Magnetization steps of spins 1/2 on a polyhedron of 7 triangles, 3 quadrilaterals and 1 nonagon

All 12 sites have spin s = 1/2. H = Σ J Sᵢ·Sⱼ over 21 bonds:
J = 1 on the path 1–2–…–12, 1–8, 1–10, 2–8, 3–8, 4–7, 5–7, 6–12, 7–9, 9–11, 9–12
Bound the lowest energy E(S) of each total spin. With M the total Sᶻ, which M are provably the ground state's in H − hM?

Bounds on E(S) are rounded outwards (lower ones down, upper ones up), and the largest ε is rounded up. Gaps, steps and percentages come from the printed numbers.

The polarized state has E(6) = 21×0.25 = 5.25. A magnon Σ uᵢS⁻ᵢ lowers this by ε if εuᵢ = Σⱼ J sⱼ(uᵢ − uⱼ). Here Σⱼ J sⱼ is 1.5 on {1…6,10,11,12} and 2.5 on {7,8,9}, which leads to ε(ε − 1/2)²(ε − 2)³(ε³ − 7ε² + (61/4)ε − 81/8)² = 0. The largest ε is the top root of ε³ − 7ε² + (61/4)ε − 81/8, just under 3.3499 (2-fold). Magnons are bosons whose hard cores and SᶻSᶻ repulsion (J > 0) only raise the energy, so E(6 − k) ≥ 5.25 − 3.3499k, and ε is the saturation field.

For S = 2, split H − (15/8)M into solvable pieces and their symmetry images, whose minima add up to a lower bound. S(A) sums the spins on the sites A, and a ⊗ b → c gives the sizes of two spins and of their sum. M′ is a piece's own M:
  (3/4) S₁·S₁₀ − (3/4)M′ is least at 1/2 ⊗ 1/2 → 0: (3/4)×(−3/4) − (3/4)×0 = −9/16; likewise S₃·S₄ and S₆·S₁₂
  (1/8) S₁·S(2,8,10) is least at 1/2 ⊗ 3/2 → 1: (1/8)×(−5/4) = −5/32 [6 images]
  (1/4) S(1,2,8)² − (3/4)M′ is least at spin 1/2: (1/4)×(3/4) − (3/4)×(1/2) = −3/16; likewise S(2,3,8)², S(4,5,7)², S(5,6,7)², S(9,10,11)² and S(9,11,12)²
  (1/2) S(7,8,9)² is least at spin 1/2: (1/2)×(3/4) = 3/8
  (3/8) S(1,3)·S(2,8) − (3/8)M′ is least at 1 ⊗ 1 → 0: (3/8)×(−2) − (3/8)×0 = −3/4; likewise S(4,6)·S(5,7) and S(9,11)·S(10,12)
Bonds in several pieces get their full J: 1/2 + 3/8 + 1/8 = 1 on 1–2, 1–8; 3/4 + 2×1/8 = 1 on 1–10; 2×1/2 = 1 on 2–8 (and bonds equivalent by symmetry). The pieces' fields total 2×3/4 + 3/8 = 15/8 on every site. Subtract the squares' s(s+1) terms, 9/2. The sum is −3×9/16 − 6×5/32 − 6×3/16 + 3/8 − 3×3/4 − 9/2 = −81/8, so at M = S, E(S) ≥ −81/8 + (15/8)S.

A moment bound minimizes ⟨H⟩ requiring only ⟨O†O⟩ ≥ 0 for spin polynomials O of a given degree (at degree 3, scalars and vectors on connected sites), and that S² acts as S(S+1) in the moments used. From degree 2 it also uses two facts about a sector's lowest state: ⟨[H, Sᵢ·Sⱼ×Sₖ]⟩ = 0, and ⟨[O, [H, O]]⟩ ≥ 0 for O = Σ c Sᵢ·Sⱼ. At S = 2 the sizes are 14 (<0.1 s), 279 (0.3 s) and 1046 (2 s) moments. Certified bounds on E(S), with the pieces retuned for each S:
S | multiplets | magnons ≥ | pieces ≥ | degree 1 ≥ | degree 2 ≥ | degree 3 ≥ | trial ≤
5 | 11 | 1.900 | 1.650 | −3.334 | 1.869 | 1.900 | 1.901
4 | 54 | −1.450 | −1.500 | −5.519 | −0.823 | −0.666 | −0.583
3 | 154 | −4.800 | −4.125 | −7.215 | −2.989 | −2.859 | −2.724
2 | 275 | −8.150 | −6.375 | −8.431 | −4.591 | −4.458 | −4.301
1 | 297 | −11.500 | −6.750 | −9.183 | −5.575 | −5.406 | −5.202
0 | 132 | −14.850 | −6.750 | −9.523 | −5.989 | −5.947 | −5.944

Relative to the spectrum's width, about 5.25 + 5.944 = 11.194, the worst gaps to the trial energies are 80% for magnons (at S = 0), 19% for pieces (at S = 2), 47% for degree 1 (at S = 5), 3.3% for degree 2 (at S = 1) and 1.8% for degree 3 (at S = 1).

M = S is lowest wherever its trial energy − hS is below the lower bound − hS′ of every other spin S′. That proves these steps below saturation:
  M = 0 between h = 0 and −5.406 + 5.944 = 0.538
  M = 2 between h = −4.301 + 5.406 = 1.105 and −2.859 + 4.301 = 1.442
  M = 3 between h = −2.724 + 4.458 = 1.734 and −0.666 + 2.724 = 2.058
  M = 4 between h = −0.583 + 2.859 = 2.276 and 1.9 + 0.583 = 2.483
  M = 5 between h = 1.901 + 0.666 = 2.567 and 5.25 − 1.901 = 3.349
The widest of these, at 5/6 of the full M, spans 23% of the saturation field. The table leaves M = 1 undecided.